Moment hierarchy for the transverse-field Ising ferromagnet on the rhombus-decorated square lattice, h = 2.5

Spins 1/2 with Pauli matrices X, Y, Z sit on the infinite square lattice with every bond replaced by two paths of two bonds. Its 2D cell has five sites (A, B1 to B4), and B1(0,1) is B1 shifted by (0,1) cells. Each cell's eight bonds are equivalent, with J = −1: A–B1, A–B1(0,1), A–B2, A–B2(1,0), A–B3, A–B3(−1,0), A–B4, A–B4(0,1).
H = Σ J ZᵢZⱼ − h Σ Xᵢ counts each bond once, with h = 2.5. Bound the ground-state energy per site, e.

Bounds and proved ranges are rounded outwards (lower ends down, upper ends up). Gaps and percentages come from the printed numbers.

Let z be the mean of ⟨ZZ⟩ over the bonds and x(A), x(B) those of ⟨X⟩ over each letter's sites. Then e = −1.6 z − 0.5 x(A) − 2x(B). Squares give a first bound. Products are symmetrized, so that anticommuting strings cancel, and a string outside H is bounded by ±1.
Call A site 0 and B1, B2, B3, B4, B1(0,1), B2(1,0), B3(−1,0), B4(0,1) sites 1 to 8, with T₁ = Z₀Z₁+Z₀Z₂+Z₀Z₃+Z₀Z₄+Z₀Z₅+Z₀Z₆+Z₀Z₇+Z₀Z₈ and T₂ = X₀. For V = −1.2 + 0.1 T₁ + T₂,
  0 ≤ V² = 1.44 − 0.24 T₁ − 2.4 T₂ + 0.01 T₁² + 0.2 T₁T₂ + T₂².
On average T₁ = 8z, T₂ = x(A), T₁² ≤ 64, T₁T₂ = 0 and T₂² = 1, so −1.92 z − 2.4 x(A) ≥ −3.08.
Call B1 site 0 and A, A(0,−1) sites 1 to 2, with T₁ = Z₀Z₁+Z₀Z₂ and T₂ = X₀. For V = −1.2 + 0.3 T₁ + T₂,
  0 ≤ V² = 1.44 − 0.72 T₁ − 2.4 T₂ + 0.09 T₁² + 0.6 T₁T₂ + T₂².
On average T₁ = 2z, T₂ = x(B), T₁² ≤ 4, T₁T₂ = 0 and T₂² = 1, so −1.44 z − 2.4 x(B) ≥ −2.8.
Multiplying by 5/24 and 5/6 and adding gives e ≥ −2.9750.

Any state bounds e from above. These repeat a unit along the given cell vectors, perhaps with commuting or disjoint gates on top, so that interval arithmetic can evaluate them on the infinite lattice.
optimized unit | repeated by | e ≤
five unentangled spins | (1,0) (0,1) | −2.6833
five spins with 8 commuting gates exp(−iθSᶻSᶻ), one a bond, in local axes | (1,0) (0,1) | −2.7043
one 15-site cluster | (1,0) (0,3) | −2.6977
one 15-site cluster joined by three 4-site gates | (1,1) (1,−2) | −2.7086

The matrix ⟨P†Q⟩ over any list of operators is positive semidefinite in every state. A ground state averaged over symmetries keeps its energy, so entries can be equated under translations and 16 point operations, and many vanish or coincide by spin symmetries and time reversal. Optimizing over the remaining entries, or moments, is a semidefinite program, whose dual certificate is verified in interval arithmetic. Lists are centred on A and B1, with 1 included, and reach is the sum of an operator's sites' distances from the centre, in bonds. For example, with A, B1, B2, B3 as sites 0 to 3, the matrix's real part includes
P \ Q | Z₀ | Z₁ | Z₂ | Z₃ | iY₀
Z₀ | 1 | z | z | z | x(A)
Z₁ | z | 1 | ⟨Z₁Z₂⟩ | ⟨Z₁Z₃⟩ | 0
Z₂ | z | ⟨Z₁Z₂⟩ | 1 | ⟨Z₂Z₃⟩ | 0
Z₃ | z | ⟨Z₁Z₃⟩ | ⟨Z₂Z₃⟩ | 1 | 0
iY₀ | x(A) | 0 | 0 | 0 | 1

rung | operators added (how many at each centre) | moments | e ≥ | relative gap to −2.7086 | uncertified z, x(A), x(B) | seconds
1 | X, Y, Z to reach 1 (27+9); H's own bond strings to reach 1 (8+2) | 29 | −2.8066 | 3.6% | 0.48, 0.64, 0.86 | <0.1
2 | X, Y, Z to reach 3 (111+66); H's own bond strings to reach 3 (16+16) | 162 | −2.7489 | 1.5% | 0.47, 0.61, 0.85 | 0.2
3 | other Pauli strings on bonds to reach 1 (64+16) | 312 | −2.7275 | 0.70% | 0.44, 0.61, 0.86 | 0.3
4 | products of spins two steps apart to reach 2 (288+126) | 1241 | −2.7221 | 0.50% | 0.43, 0.61, 0.86 | 4
5 | X, Y, Z to reach 6 (291+336); H's own bond strings to reach 7 (64+64); other Pauli strings on bonds to reach 3 (128+128) | 4430 | −2.7166 | 0.30% | 0.44, 0.60, 0.86 | 55

Starting from rung 4's −2.7221, each group of operators is either dropped or extended by one shell, and the extensions' gains were used to choose rung 5:
operators | e ≥ if dropped | next reach (how many) | moments | e ≥ if extended
X, Y, Z | −2.7314 | 4 (135+162) | 1737 | −2.7192
H's own bond strings | −2.7226 | 5 (40+28) | 1461 | −2.7221
other Pauli strings on bonds | −2.7277 | 3 (128+128) | 2065 | −2.7211
products of spins two steps apart | −2.7275 | not run | – | –
Dropping X, Y, Z costs most, 0.0093 or 69% of that rung's gap. Of the extensions that were run, that of X, Y, Z gains most, 0.0029 or 21% of that rung's gap.

Rung 5 raises the −2.9750 worked out above to −2.7166, with a separate certificate that isn't printed. So −2.7166 ≤ e ≤ −2.7086, which is 0.0253 to 0.0333 below the unentangled state's −2.6833. Quantum Monte Carlo on 980 sites at temperature 1/10 gives an uncertified −2.7100 ± 0.0008. Minimizing and maximizing a mean under rung 4 and e ≤ −2.7086 bounds it too.
symmetry-averaged mean | rung 5, uncertified | best trial state | proved range
z | 0.437 | 0.449 | 0.301 to 0.554
x(A) | 0.603 | 0.579 | 0.443 to 0.770
x(B) | 0.858 | 0.850 | 0.788 to 0.925
ZZ on A–A(1,0) (2 steps) | 0.580 | not run | 0.307 to 0.790
ZZ on A–B1(1,0) (3 steps) | 0.371 | not run | 0.179 to 0.529
ZZ on A–B1(0,−1) (3 steps) | 0.368 | not run | 0.169 to 0.532
ZZ on A–A(1,1) (4 steps) | 0.561 | not run | not run
ZZ on A–A(2,0) (4 steps) | 0.553 | not run | not run

At other values of h, rung 4 and a state with commuting gates, its repeating unit and angles chosen afresh for each row, give these bounds, beside the rung's uncertified means:
h | e ≥ | e ≤ | relative gap | z | x(A) | x(B) | ZZ on A–A(1,0)
1 | −1.8037 | −1.8031 | 0.033% | 0.88 | 0.15 | 0.45 | 0.98
1.5 | −2.0396 | −2.0371 | 0.12% | 0.76 | 0.26 | 0.62 | 0.93
2 | −2.3479 | −2.3402 | 0.33% | 0.61 | 0.41 | 0.75 | 0.81
3 | −3.1556 | −3.1323 | 0.74% | 0.26 | 0.81 | 0.94 | 0.27
3.5 | −3.6246 | −3.6136 | 0.30% | 0.18 | 0.89 | 0.97 | 0.12
4.5 | −4.5928 | −4.5886 | 0.092% | 0.12 | 0.95 | 0.99 | 0.05